A particle in a polyiamond of 20 triangles

·· ▲A ▼B ▲C ▼D ▲E ··
·· ▼F ▲G ▼H ▲I ▼J ··
·· ▲K ▼L ▲M ▼N ▲O ▼P
▲Q ▼R ▲S ▼T ·· ·· ··

These equilateral triangles of side 1 are joined along their common edges. Bound the lowest eigenvalue λ₁ of the continuum −∇² with hard walls. Where is the particle?

Bounds are rounded outwards (lower ones down, upper ones up), and the tabulated levels μ are rounded down. Gaps come from the printed bounds.

The area is 5√3, so Faber–Krahn gives λ₁ ≥ 2.097. Along the three lattice directions, chord lengths ℓ are at most (4, 3, 3) in C, G, H, I, L, M and N; (4, 3, 2) in D, E, J, K and T; (3, 3, 2) in A, B and F. Each chord costs at least π²/ℓ², |∇ψ|² is 2/3 of the three squared derivatives' sum, and no triangle, listed or not, has a smaller Σ1/ℓ² than the first, so λ₁ ≥ (2π²/3)(1/16 + 1/9 + 1/9) ≥ 1.873.

Crouzeix–Raviart functions are linear on each triangle and match only at edge midpoints. Their lowest level μ obeys μu = 16u − 4s, where s sums u over the other edges of an edge's two triangles. By Collatz–Wielandt, the largest s/u for any positive u on the 23 inner edges bounds μ from below:

edge | u | s | s/u ≤
AB | 20 | 24 + 42 = 66 | 3.300
AF | 24 | 20 + 60 = 80 | 3.334
BC | 42 | 20 + 42 + 80 = 142 | 3.381
CD | 42 | 42 + 80 + 20 = 142 | 3.381
CH | 80 | 42 + 42 + 94 + 94 = 272 | 3.400
DE | 20 | 42 + 24 = 66 | 3.300
EJ | 24 | 20 + 60 = 80 | 3.334
FG | 60 | 24 + 94 + 86 = 204 | 3.400
GH | 94 | 80 + 60 + 86 + 94 = 320 | 3.405
GL | 86 | 60 + 94 + 57 + 82 = 293 | 3.407
HI | 94 | 80 + 94 + 60 + 85 = 319 | 3.394
IJ | 60 | 24 + 94 + 85 = 203 | 3.384
IN | 85 | 94 + 60 + 81 + 54 = 289 | 3.400
KL | 57 | 86 + 26 + 82 = 194 | 3.404
KR | 26 | 57 + 13 + 18 = 88 | 3.385
LM | 82 | 86 + 57 + 81 + 55 = 279 | 3.403
MN | 81 | 85 + 82 + 55 + 54 = 276 | 3.408
MT | 55 | 82 + 81 + 22 = 185 | 3.364
NO | 54 | 85 + 81 + 16 = 182 | 3.371
OP | 16 | 54 | 3.375
QR | 13 | 26 + 18 = 44 | 3.385
RS | 18 | 26 + 13 + 22 = 61 | 3.389
ST | 22 | 55 + 18 = 73 | 3.319

So μ ≥ 16 − 4×92/27 = 64/27, from MN. Liu's bound 1/λ₁ ≤ 1/μ + (0.1893h)² allows for what such functions miss on triangles of side h. With h = 1 it gives λ₁ ≥ 2.184. From above, take a continuous piecewise linear ψ with these values on the lattice with h = 1/2, where dots lie on the wall:

         ·   ·   ·   ·   ·
       ·   6  10  10   6   ·
     ·   7  15  18  14   6   ·
       ·  11  20  20  11   ·
         ·  15  20  14   ·   ·   ·
       ·   9  15  13   6   1   ·
     ·   5   9   8   ·   ·   ·
   ·   2   4   4   ·
 ·   ·   ·   ·   ·

With Σψ² = 3683 and Σψψ′ = 9074 over neighbouring pairs, λ₁ ≤ 32(11049 − 9074)/(11049 + 9074) ≤ 3.141. On finer meshes, the same two methods give:

h | edges | μ | lower | upper | gap/upper | time
1/2 | 106 | 2.7068 | 2.642 | 3.133 | 16% | 10 ms
1/4 | 452 | 2.8108 | 2.793 | 2.954 | 5.5% | 20 ms
1/8 | 1864 | 2.848 | 2.843 | 2.899 | 1.9% | 40 ms
1/16 | 7568 | 2.8623 | 2.861 | 2.881 | 0.69% | 0.3 s (also bounding λ₂ to λ₅)

Given λ₂ ≥ 5.48 from the last mesh, Lehmann–Goerisch with 1705 quartic functions narrows this to 2.870804 ≤ λ₁ ≤ 2.870883.

From the largest down, the probabilities in the best trial state, and in brackets those of the Crouzeix–Raviart eigenvector at h = 1 (both uncertified), are H 19.4% (15.9%), G 13.5% (13.3%), I 12.9% (12.9%), L 10.3% (11.7%), M 9.3% (10.8%), C 8.3% (6.5%), N 7.9% (11.0%), F 2.7% (2.8%), J 2.6% (2.7%), B 2.2% (1.4%), D 2.2% (1.4%), K 1.7% (2.6%) and the other eight together 7.0% (7.0%).